A lower bound worked in full for CSC⁻ with C1–S–C2 at 135°, (5e, 4o)

The model geometry is linear, with these bond lengths in Å: each C–S 1.61. From there the angle C1–S–C2 is set to 135°. H is the Coulomb Hamiltonian of 5 electrons in the 4 natural orbitals of a ²B₂ CASSCF/def2-SVP solution, with 12 inner orbitals (7 a₁, 1 b₁, 4 b₂) kept full.

Orbitals (C2v labels; main atomic weights):
1 (b₁): π(C–S); S 3p 74%, C 2p 26%
2 (a₂): nonbonding π; C 2p 96%
3 (b₂): nonbonding; C 2p 91%
4 (b₁): π*(C–S); C 2p 73%, S 3p 26%

With E_pq = Σ_σ a†_pσ a_qσ, and leaving out the constant energy of the nuclei and inner orbitals, H = Σ h_pq E_pq + ½ Σ (pq|rs)(E_pq E_rs − δ_qr E_ps). The integrals below, rounded to whole millihartrees (mEh), define this finite model, whose lower bounds say nothing about the continuum. Those not related to them by permutation symmetry are zero.
h₁₁ = −1544, h₂₂ = −1273, h₃₃ = −1295, h₄₄ = −1150, h₁₄ = −30
(11|11) = 405, (22|22) = 351, (33|33) = 349, (44|44) = 362, (11|22) = 312, (11|33) = 300, (11|44) = 336, (22|33) = 323, (22|44) = 349, (33|44) = 326
(12|12) = 66, (13|13) = 6, (14|14) = 60, (23|23) = 13, (24|24) = 134, (34|34) = 10
(11|14) = 55, (12|24) = −84, (13|34) = −5, (14|22) = −33, (14|33) = −22, (14|44) = −14

Enclose its lowest doublet energy E by a trial state and a certificate short enough to check.

Energy bounds are rounded outwards (lower ones down, upper ones up), and floors on eigenvalues and the certificate's constant are rounded down. Gaps come from the printed energies.

The determinant Φ with occupations |2210⟩ has E₀ = 2h₁₁ + 2h₂₂ + h₃₃ + (11|11) + (22|22) + 4(11|22) + 2(11|33) + 2(22|33) − 2(12|12) − (13|13) − (23|23) = −3830. These orthogonal functions have its spin:
E₄₂²Φ/2, with coupling to Φ (24|24) = 134, lies −2h₂₂ + 2h₄₄ − (22|22) + (44|44) − 4(11|22) + 4(11|44) − 2(22|33) + 2(33|44) + 2(12|12) − 2(14|14) + (23|23) − (34|34) = 374 above it
E₄₁²Φ/2, with coupling to Φ (14|14) = 60, lies −2h₁₁ + 2h₄₄ − (11|11) + (44|44) − 4(11|22) − 2(11|33) + 4(22|44) + 2(33|44) + 2(12|12) + (13|13) − 2(24|24) − (34|34) = 805 above it
On Φ and these, H − E₀ has the lower triangle [0; 134, 374; 60, 66, 805]. The coefficients 1, −0.31, −0.05 give E ≤ −3830 − 49.0801/1.0986 ≤ −3874.67. Full CI, which is numerically exact, gives E ≤ −3874.793, so the correlation energy E₀ − E is 44.793 mEh.

On 5 electrons, H is a sum over pairs of K = (h + h′)/4 + v, where h and h′ act on the pair's two electrons and v is their repulsion. A doublet has on average 4 singlet and 6 triplet pairs. Each costs at least K's lowest eigenvalue for its spin (the D condition). The normalized pair 11 has 2×(−1544)/4 + 405 = −367.0, and 12 has (−1544 − 1273)/4 + 312 ± 66. Here are K's blocks, as rounded lower triangles, each with a floor on its eigenvalues that was proved by exact elimination.
Singlet 11, 14, 22, 33, 44: [−367.0; 67.2, −277.5; 66.0, −118.8, −285.5; 6.0, −7.1, 13.0, −298.5; 60.0, −30.4, 134.0, 10.0, −213.0] ≥ −481.3
Singlet 12, 24: [−326.3; −124.5, −122.8] ≥ −385.4
Singlet 13, 34: [−403.8; −34.5, −275.3] ≥ −412.5
Singlet 23: −306.0
Triplet 12, 24: [−458.3; −43.5, −390.8] ≥ −479.7
Triplet 13, 34: [−415.8; 24.5, −295.3] ≥ −420.6
Triplet 14: −397.5
Triplet 23: −332.0
So E ≥ −4×481.3 − 6×479.7 = −4803.4, a gap of 2073% of the correlation energy.

Holes give the Q condition. The full shell has the Fock elements F₁₁ = −1544 + 405 + 2×312 − 66 + 2×300 − 6 + 2×336 − 60 = 625, F₂₂ = −1273 + 351 + 2×312 − 66 + 2×323 − 13 + 2×349 − 134 = 833, F₃₃ = −1295 + 349 + 2×300 − 6 + 2×323 − 13 + 2×326 − 10 = 923, F₄₄ = −1150 + 362 + 2×336 − 60 + 2×349 − 134 + 2×326 − 10 = 1030 and F₁₄ = −10, and the energy tr(h + F) = −1851. Its 3 holes have −F for h and the same repulsion, and form 1.5 singlet and 1.5 triplet pairs.
Singlet 11, 14, 22, 33, 44: [−220.0; 84.9, −431.5; 66.0, −118.8, −482.0; 6.0, −7.1, 13.0, −574.0; 60.0, −12.7, 134.0, 10.0, −668.0] ≥ −745.2
Singlet 12, 24: [−351.0; −112.0, −448.5] ≥ −521.9
Singlet 13, 34: [−468.0; −22.0, −640.5] ≥ −643.3
Singlet 23: −542.0
Triplet 12, 24: [−483.0; −56.0, −716.5] ≥ −729.3
Triplet 13, 34: [−480.0; 12.0, −660.5] ≥ −661.3
Triplet 14: −551.5
Triplet 23: −568.0
So E ≥ −1851 − 1.5×745.2 − 1.5×729.3 ≥ −4062.8, a gap of 420%.

Subtracting squares first does better. Let γ_pq = ⟨E_pq⟩ and Γ_pq,rs = Σ_στ ⟨a†_pσ a†_qτ a_sτ a_rσ⟩ = Γ_qp,sr = Γ_rs,pq in a real state, so that ⟨H⟩ = Σ h_pq γ_pq + ½ Σ (pr|qs) Γ_pq,rs. ‖B‖² is ⟨B†B⟩ summed over any spin components, P†_pq = a†_p↑a†_q↓ + a†_q↑a†_p↓ (one term if p = q), T†_pq creates a normalized triplet pair, and σ_pq = a†_p σ a_q with Pauli's matrices.
s₁ = ‖E₂₄ − 0.62E₁₂ + 0.36E₄₂ − 0.25E₂₁‖² = 0.0625γ₁₁ + 0.514γ₂₂ + γ₄₄ − 0.5γ₁₄ + 0.4469Γ₁₂,₂₁ + 1.1296Γ₂₄,₄₂ + 0.31Γ₁₁,₂₂ − 0.9464Γ₁₂,₂₄ − 1.42Γ₁₄,₂₂ + 0.72Γ₂₂,₄₄
s₂ = ‖σ₁₄ + 0.33σ₂₂ − 0.09σ₄₁‖² = 0.0243γ₁₁ + 0.3267γ₂₂ + 3γ₄₄ − 2.0162Γ₁₄,₁₄ − 1.0081Γ₁₄,₄₁ − 0.3267Γ₂₂,₂₂ + 0.54Γ₁₁,₄₄ − 1.2012Γ₁₂,₂₄ − 0.6006Γ₁₂,₄₂
s₃ = ‖P†₁₄ + 0.48P†₁₁ + 0.03P†₄₄‖² = 2.2313 − 1.2304γ₁₁ − 1.0009γ₄₄ − 1.02γ₁₄ + 0.1152Γ₁₁,₁₁ + Γ₁₄,₁₄ + Γ₁₄,₄₁ + 0.00045Γ₄₄,₄₄ + 0.96Γ₁₁,₁₄ + 0.0144Γ₁₁,₄₄ + 0.06Γ₁₄,₄₄
s₄ = ‖P†₁₁ + 0.16P†₂₂ + 0.14P†₄₄ + 0.05P†₃₃‖² = 1.0477 − γ₁₁ − 0.0256γ₂₂ − 0.0025γ₃₃ − 0.0196γ₄₄ + 0.5Γ₁₁,₁₁ + 0.0128Γ₂₂,₂₂ + 0.00125Γ₃₃,₃₃ + 0.0098Γ₄₄,₄₄ + 0.16Γ₁₁,₂₂ + 0.05Γ₁₁,₃₃ + 0.14Γ₁₁,₄₄ + 0.008Γ₂₂,₃₃ + 0.0224Γ₂₂,₄₄ + 0.007Γ₃₃,₄₄
s₅ = ‖σ₄₄ + 0.97σ₁₁‖² = 2.8227γ₁₁ + 3γ₄₄ − 2.8227Γ₁₁,₁₁ − 1.94Γ₁₄,₁₄ − 3.88Γ₁₄,₄₁ − 3Γ₄₄,₄₄
s₆ = ‖T†₁₃ − 0.1T†₃₄‖² = 3.03 − 1.5γ₁₁ − 1.515γ₃₃ − 0.015γ₄₄ − 0.3γ₁₄ + 0.5Γ₁₃,₁₃ − 0.5Γ₁₃,₃₁ + 0.005Γ₃₄,₃₄ − 0.005Γ₃₄,₄₃ − 0.1Γ₁₃,₃₄ + 0.1Γ₁₃,₄₃
s₇ = ‖P†₃₃ + 0.52P†₂₂ + 0.16P†₄₄ − 0.15P†₁₁‖² = 1.3185 − 0.0225γ₁₁ − 0.2704γ₂₂ − γ₃₃ − 0.0256γ₄₄ + 0.01125Γ₁₁,₁₁ + 0.1352Γ₂₂,₂₂ + 0.5Γ₃₃,₃₃ + 0.0128Γ₄₄,₄₄ − 0.078Γ₁₁,₂₂ − 0.15Γ₁₁,₃₃ − 0.024Γ₁₁,₄₄ + 0.52Γ₂₂,₃₃ + 0.0832Γ₂₂,₄₄ + 0.16Γ₃₃,₄₄
s₈ = ‖σ₁₁ − 0.97σ₄₄‖² = 3γ₁₁ + 2.8227γ₄₄ − 3Γ₁₁,₁₁ + 1.94Γ₁₄,₁₄ + 3.88Γ₁₄,₄₁ − 2.8227Γ₄₄,₄₄

In ⟨H⟩ − 119s₁ − 45.5s₂ − 158s₃ − 174s₄ − 17.5s₅ − 16.4s₆ − 17s₇ − 0.1s₈, these coefficients change:
constant: −2.2313×158 − 1.0477×174 − 3.03×16.4 − 1.3185×17 ≥ −606.96
γ₁₁: −1544 − 0.0625×119 − 0.0243×45.5 + 1.2304×158 + 174 − 2.8227×17.5 + 1.5×16.4 + 0.0225×17 − 3×0.1 ≈ −1208.85
γ₂₂: −1273 − 0.514×119 − 0.3267×45.5 + 0.0256×174 + 0.2704×17 ≈ −1339.98
γ₃₃: −1295 + 0.0025×174 + 1.515×16.4 + 17 ≈ −1252.72
γ₄₄: −1150 − 119 − 3×45.5 + 1.0009×158 + 0.0196×174 − 3×17.5 + 0.015×16.4 + 0.0256×17 − 2.8227×0.1 ≈ −1296.05
γ₁₄: −60 + 0.5×119 + 1.02×158 + 0.3×16.4 = 165.58
Γ₁₁,₁₁: 202.5 − 0.1152×158 − 0.5×174 + 2.8227×17.5 − 0.01125×17 + 3×0.1 ≈ 146.8
Γ₁₂,₂₁: 66 − 0.4469×119 ≈ 12.82
Γ₁₃,₁₃: 300 − 0.5×16.4 = 291.8
Γ₁₃,₃₁: 6 + 0.5×16.4 = 14.2
Γ₁₄,₁₄: 336 + 2.0162×45.5 − 158 + 1.94×17.5 − 1.94×0.1 ≈ 303.49
Γ₁₄,₄₁: 60 + 1.0081×45.5 − 158 + 3.88×17.5 − 3.88×0.1 ≈ 15.38
Γ₂₂,₂₂: 175.5 + 0.3267×45.5 − 0.0128×174 − 0.1352×17 ≈ 185.84
Γ₂₄,₄₂: 134 − 1.1296×119 ≈ −0.42
Γ₃₃,₃₃: 174.5 − 0.00125×174 − 0.5×17 ≈ 165.78
Γ₃₄,₃₄: 326 − 0.005×16.4 ≈ 325.92
Γ₃₄,₄₃: 10 + 0.005×16.4 ≈ 10.08
Γ₄₄,₄₄: 181 − 0.00045×158 − 0.0098×174 + 3×17.5 − 0.0128×17 + 2.8227×0.1 ≈ 231.79
Γ₁₁,₁₄: 110 − 0.96×158 = −41.68
Γ₁₁,₂₂: 66 − 0.31×119 − 0.16×174 + 0.078×17 ≈ 2.6
Γ₁₁,₃₃: 6 − 0.05×174 + 0.15×17 = −0.15
Γ₁₁,₄₄: 60 − 0.54×45.5 − 0.0144×158 − 0.14×174 + 0.024×17 ≈ 9.2
Γ₁₂,₂₄: −168 + 0.9464×119 + 1.2012×45.5 ≈ −0.72
Γ₁₂,₄₂: −66 + 0.6006×45.5 ≈ −38.67
Γ₁₃,₃₄: −10 + 0.1×16.4 = −8.36
Γ₁₃,₄₃: −44 − 0.1×16.4 = −45.64
Γ₁₄,₂₂: −168 + 1.42×119 = 0.98
Γ₁₄,₄₄: −28 − 0.06×158 = −37.48
Γ₂₂,₃₃: 13 − 0.008×174 − 0.52×17 ≈ 2.77
Γ₂₂,₄₄: 134 − 0.72×119 − 0.0224×174 − 0.0832×17 ≈ 43.01
Γ₃₃,₄₄: 10 − 0.007×174 − 0.16×17 ≈ 6.06
Sharing each, unrounded, among its equal moments gives new integrals, and a new K.
Singlet 11, 14, 22, 33, 44: [−310.82; −0.20, −307.35; 2.60, 0.69, −298.31; −0.15, −7.07, 2.77, −294.79; 9.20, 2.77, 43.01, 6.06, −184.45] ≥ −312.91
Singlet 12, 24: [−312.39; 1.00, −310.43] ≥ −312.82
Singlet 13, 34: [−309.39; −6.30, −301.19] ≥ −312.82
Singlet 23: at least −312.18
Triplet 12, 24: [−338.03; −1.72, −309.58] ≥ −338.14
Triplet 13, 34: [−337.79; −2.06, −321.36] ≥ −338.05
Triplet 14: at least −338.12
Triplet 23: at least −338.18
So E ≥ −606.96 − 4×312.91 − 6×338.18 = −3887.68, a gap of 29%, and with the short trial state −3887.68 ≤ E ≤ −3874.67.

What each square buys, with the weights optimized afresh each time:
square | E ≥ with those up to it | E ≥ with all but it
s₁ | −4334 | −4611
s₂ | −4267 | −4084
s₃ | −4086 | −4163
s₄ | −4014.8 | −4059.8
s₅ | −3929.5 | −3996.1
s₆ | −3900.9 | −3915.8
s₇ | −3886.4 | −3900.9
s₈ | −3886.4 | −3886.4

A semidefinite program over all squares of aa, a†a† and a†a (DQG) certifies −3876.309 (a gap of 3.4%, in 0.02 s). Adding T1 and T2′, the sums of two squares of cubic operators whose three-electron terms cancel, gives −3874.794 (exact but for rounding).